Finite-size gap criteria for a qutrit chain with a matrix-product ground state

On an infinite chain with the states |0⟩, |1⟩, |2⟩, Ω has amplitudes ⋯A(s₁)A(s₂)⋯, where
A(0) = [[2,1], [1,2]]
A(1) = [[2,−1], [3,−2]]
A(2) = [[1,−1], [1,1]]
In H = Σhᵢ, each h projects 2 adjacent sites on the kernel of their density matrix in Ω. Bound the bulk gap Δ.

All bounds are rounded outwards (lower ones down, upper ones up). The percentage width comes from the printed bounds, as does the percentage after “at least”, which is rounded down.

The entries of A(s₁)A(s₂) give the 2-site states that occur in Ω:
(1,1): 5|00⟩ + 7|01⟩ + 3|02⟩ + 3|10⟩ + |11⟩ + |12⟩ + |20⟩ − |21⟩
(1,2): 4|00⟩ − 4|01⟩ − |02⟩ − 3|12⟩ − |20⟩ + |21⟩ − 2|22⟩
(2,1): 4|00⟩ + 8|01⟩ + 3|02⟩ + 4|10⟩ + |12⟩ + 3|20⟩ + 5|21⟩ + 2|22⟩
(2,2): 5|00⟩ − 5|01⟩ + |02⟩ − |10⟩ + |11⟩ − 5|12⟩ + 3|20⟩ − 3|21⟩
They span 4 of 9 dimensions. Products of length 2 span all 2×2 matrices and 3 sites have exactly 4 zero-energy states. So on any longer stretch those differ only by their end indices, and Ω is the infinite chain's only one. The range of h is the orthogonal complement, spanned by these orthogonal vectors (squared norms in brackets):
φ₁ = |01⟩ − |02⟩ − |10⟩ − |12⟩ (4)
φ₂ = |02⟩ − |12⟩ − 2|20⟩ + 2|22⟩ (10)
φ₃ = |00⟩ + |02⟩ − 2|10⟩ − 3|11⟩ + |12⟩ (16)
φ₄ = 8|02⟩ − 10|10⟩ + 10|11⟩ + 2|12⟩ − |20⟩ + 5|21⟩ − 4|22⟩ (310)
φ₅ = 13|00⟩ − 4|01⟩ − 15|02⟩ − 6|10⟩ + 9|11⟩ + 17|12⟩ + 16|22⟩ (1072)

H² is H plus anticommutators, and only those of overlapping terms can be negative. Projectors obey {h₁,h₂} ≥ −c(h₁ + h₂), where c² is the largest eigenvalue x < 1 of h₁h₂. Its distinct blocks with such an x above 0:
On the 27 states connected to |000⟩ h₁ and h₂ have ranks 15 and 15; x = 0.2544
So c ≤ 0.505: H² ≥ (1 − 2c)H has coefficient −0.01 and fails.

Finite-size criteria. Let εₘ be the least nonzero level of m consecutive terms. Here ε₅ ≥ 0.3603, so for weights wⱼ the translates of (Σwⱼhⱼ)² sum to at least ε₅(Σwⱼ)²H/5, by Cauchy–Schwarz. That sum counts the products of terms n apart with weight qₙ = Σwⱼwⱼ₊ₙ. Compared with q₁H², it lacks only products of commuting terms, which are ≥ 0, and h² = h bounds its excess.
Knabe's flat weights: w = (1, 1, 1, 1, 1), q = (5, 4, 3, 2, 1), so 4H² + H ≥ (5²/5)·0.3603H, and Δ ≥ 0.200.
Gosset and Mozgunov's j(m + 1 − j): w = (5, 8, 9, 8, 5), q = (259, 224, 154, 80, 25), so 224H² + 35H ≥ (35²/5)·0.3603H, and Δ ≥ 0.237.

The transfer map E(X) = ΣA(s)XA(s)ᵀ is [[9,−1,−1,3], [9,1,−3,3], [9,−3,1,3], [11,−3,−3,9]] on X₁₁,X₁₂,X₂₁,X₂₂. From x(x − 4)²(x − 12) = 0 its top eigenvalue is λ = 12, with left eigenvector L = [[5,−1], [−1,3]] and right R = [[3,3], [3,5]]. The next in modulus is 4, so the correlation length is 0.910.

Upper bound. Superpose, with phases zˣ = e^(ikx), the states in which site x has B in place of A, where B(0) = 3e₁₂, B(1) = 3e₁₁ + 3e₂₂, B(2) = 2e₁₁ − 3e₂₂ in matrix units eᵢⱼ. A term of H feels only the copies with B under it, and each φ contributes:
φ | N = ⟨φ|BA + zAB⟩ | tr(N†LNR)/‖φ‖²
φ₁ | (−3−2z)e₁₁ + (−9−3z)e₁₂ + (−6−5z)e₂₁ + (−9−3z)e₂₂ | 1224 + (1791/2) cos k
φ₂ | (−4+4z)e₁₁ + (−2−6z)e₁₂ − 3e₂₁ + (3−24z)e₂₂ | 4427/5 − (624/5) cos k
φ₃ | (−21−10z)e₁₁ + (9+3z)e₁₂ + (−30−19z)e₂₁ + (9+3z)e₂₂ | 504 + (3591/8) cos k
φ₄ | (38+107z)e₁₁ + (−46−138z)e₁₂ + (36+125z)e₂₁ + (−66−162z)e₂₂ | 1035.8 + 674.48 cos k
φ₅ | (59+70z)e₁₁ + (−71+147z)e₁₂ + (66+173z)e₂₁ + (−87+51z)e₂₂ | 71482/67 − 294.46 cos k
The sum 4716.1 + 1599.6 cos k, over λ²tr(LR) = 3456, is the energy per site: 1.827 at k = 0. Less their component 5/24 along Ω, copies 0,1,2,3 sites apart overlap by 1319/576, 1.12, 0.381, 0.127, and the Fourier sum of all overlaps is the squared norm per site, 5.682. So Δ ≤ 0.322. The single mode Σₓe^(ikx)(Oₓ − ⟨O⟩)Ω with O = |0⟩⟨1| and k = 0 gives 0.587. Optimizing B on 1, 2, 3, 4, 5 sites (8, 24, 72, 216, 648 parameters, 3 s) gives Δ ≤ 0.3193, 0.3139, 0.3136, 0.3135, 0.3135 at k = 0.

The lower bounds from each length follow. A semidefinite program also finds a γ for which H² − γH splits into positive m-term pieces and positive distant products, so Δ ≥ γ.
m | largest matrix | εₘ ≥ | Knabe | Gosset–Mozgunov | unknowns in the program | γ | seconds
2 | 27 | 0.4955 | none | none | 15 | 0.200 | 0.02
3 | 81 | 0.4150 | 0.1225 | 0.159 | 276 | 0.3054 | 0.1
4 | 243 | 0.3795 | 0.172 | 0.213 | 3003 | 0.3123 | 10
5 | 729 | 0.3603 | 0.200 | 0.237 | – | not run | 0.5

So 0.3123 ≤ Δ ≤ 0.3135, a width of 0.38% of the upper bound. The level ε₅ exceeds Δ by at least 14%.

Multiplying A(2) by t and rebuilding h gives these brackets, from γ on 3 terms and B on 4 sites:
t | correlation length | Δ
1/3 | 0.849 | 0.172 to 0.283
1/2 | 0.946 | 0.222 to 0.291
1 | 0.910 | 0.305 to 0.314
2 | 1.54 | 0.0925 to 0.117
3 | 2.43 | 0 to 0.0330
So t = 1 has a larger gap than t = 1/3, despite its longer correlation length.